Is there a bond in the 2pπ state of LiHe⁴⁺?

An electron in ℝ³ has H = −½Δ − 3/r_A − 2/r_B in atomic units, with A and B fixed R apart. In ξ = (r_A+r_B)/R and η = (r_B−r_A)/R, the level that becomes 2p in the united atom, 2pπ, has axial angular momentum m = 1, no node in ξ and no node in η. With its energy E(R), does W = E + 6/R have a well, or dip under its limit at infinite R?

Bounds are rounded outwards (lower ones down, upper ones up), with R²E rounded down and distances after "good to" up. The percentage and the limit on t come from the printed numbers, and are rounded down.

At large R, 2pπ becomes A's n = 2 parabolic state with n₁ = 0, n₂ = 0, at −9/8. There W ≈ −9/8 + 4/R + 4/(3R³) (uncertified), which repels at long range through the charges 2 and 2 of the fragments.

With E = −2p²/R², 2r_Ar_B(H−E) is the sum of X = −∂(ξ²−1)∂ + 1/(ξ²−1) + p²(ξ²−1) − 5Rξ on ξ > 1 and Y = −∂(1−η²)∂ + 1/(1−η²) + p²(1−η²) − Rη on |η| < 1. X's lowest eigenvalue α and Y's lowest β grow with p and cancel at the level, so 2pπ lies above a trial energy exactly when α + β > 0 there. On Laguerre and Legendre series, X and Y are diagonal plus a sum of squares. Dropping the squares beyond a cut gives exact floors under α and β, and zeroing the coefficients beyond it gives ceilings. At R = 26.5, cuts at N Laguerre and L Legendre terms give:
N | L | W ≥ | W ≤ | above −9/8?
2 | 6 | −2.775 | −0.693 | undecided
2 | 8 | −1.958 | −0.855 | undecided
2 | 10 | −1.283 | −0.938 | undecided
2 | 12 | −1.019 | −0.967 | yes
2 | 14 | −0.979 | −0.973 | yes
2 | 16 | −0.975 | −0.973 | yes

By the virial theorem the product RE falls as R grows, with slope −⟨−½Δ⟩. So a floor under E at R keeps W ≥ −9/8 inwards as far as (RE + 6)/(−9/8). From R = 40:
E(40) ≥ −1.18, so RW ≥ 40×(−1.18) + 6 = −41.2, good to 36.7.
E(36.7) ≥ −1.18, so RW ≥ 36.7×(−1.18) + 6 = −37.306, good to 33.2.
E(33.2) ≥ −1.19, so RW ≥ 33.2×(−1.19) + 6 = −33.508, good to 29.8.
E(29.8) ≥ −1.2, so RW ≥ 29.8×(−1.2) + 6 = −29.76, good to 26.5.
E(26.5) ≥ −1.21, so RW ≥ 26.5×(−1.21) + 6 = −26.065, good to 23.2.
E(23.2) ≥ −1.22, so RW ≥ 23.2×(−1.22) + 6 = −22.304, good to 19.9.
E(19.9) ≥ −1.23, so RW ≥ 19.9×(−1.23) + 6 = −18.477, good to 16.5.
E(16.5) ≥ −1.25, so RW ≥ 16.5×(−1.25) + 6 = −14.625, good to 13.
E(13) ≥ −1.28, so RW ≥ 13×(−1.28) + 6 = −10.64, good to 9.5.
E(9.5) ≥ −1.34, so RW ≥ 9.5×(−1.34) + 6 = −6.73, good to 6.
E(6) ≥ −1.46, so RW ≥ 6×(−1.46) + 6 = −2.76, good to 2.5.
E(2.5) ≥ −1.91, so RW ≥ 2.5×(−1.91) + 6 = 1.225, which isn't negative.
These 12 steps (60 ms) prove W ≥ −9/8 for all R ≤ 40. They exclude neither a well above −9/8 nor one beyond 40. The 4/R alone would allow steps of 4/(9/8) ≈ 3.56; the first is 3.3, and the shortest but the last 3.3.

As the lowest level of its symmetry, 2pπ also has a concave R²E, since in lengths scaled by R it is the minimum of expectation values that are linear in R. So its chords are floors, and 5 of them (with coefficients shown rounded) do the same work:
0 to 2: R²E from 0 to −8.28, so W ≥ 1.86/R ≥ 0.9300
2 to 5: R²E from −8.28 to −38.01, so W ≥ 11.54/R² − 3.91/R ≥ −0.3204
5 to 10: R²E from −38.01 to −132.41, so W ≥ 56.39/R² − 12.88/R ≥ −0.7355
10 to 20: R²E from −132.41 to −489.95, so W ≥ 225.13/R² − 29.754/R ≥ −0.9831
20 to 40: R²E from −489.95 to −1879.97, so W ≥ 900.07/R² − 63.501/R ≥ −1.1201

At R = 26.5, E ≤ −1.2004 lies at least 0.0754 under −9/8, which is at least 33.3% of the repulsion 6/26.5. Multiplying both charges by t and dividing R by t multiplies E by t² and the repulsion by t³, so 2pπ would dip under its limit for t < 0.333.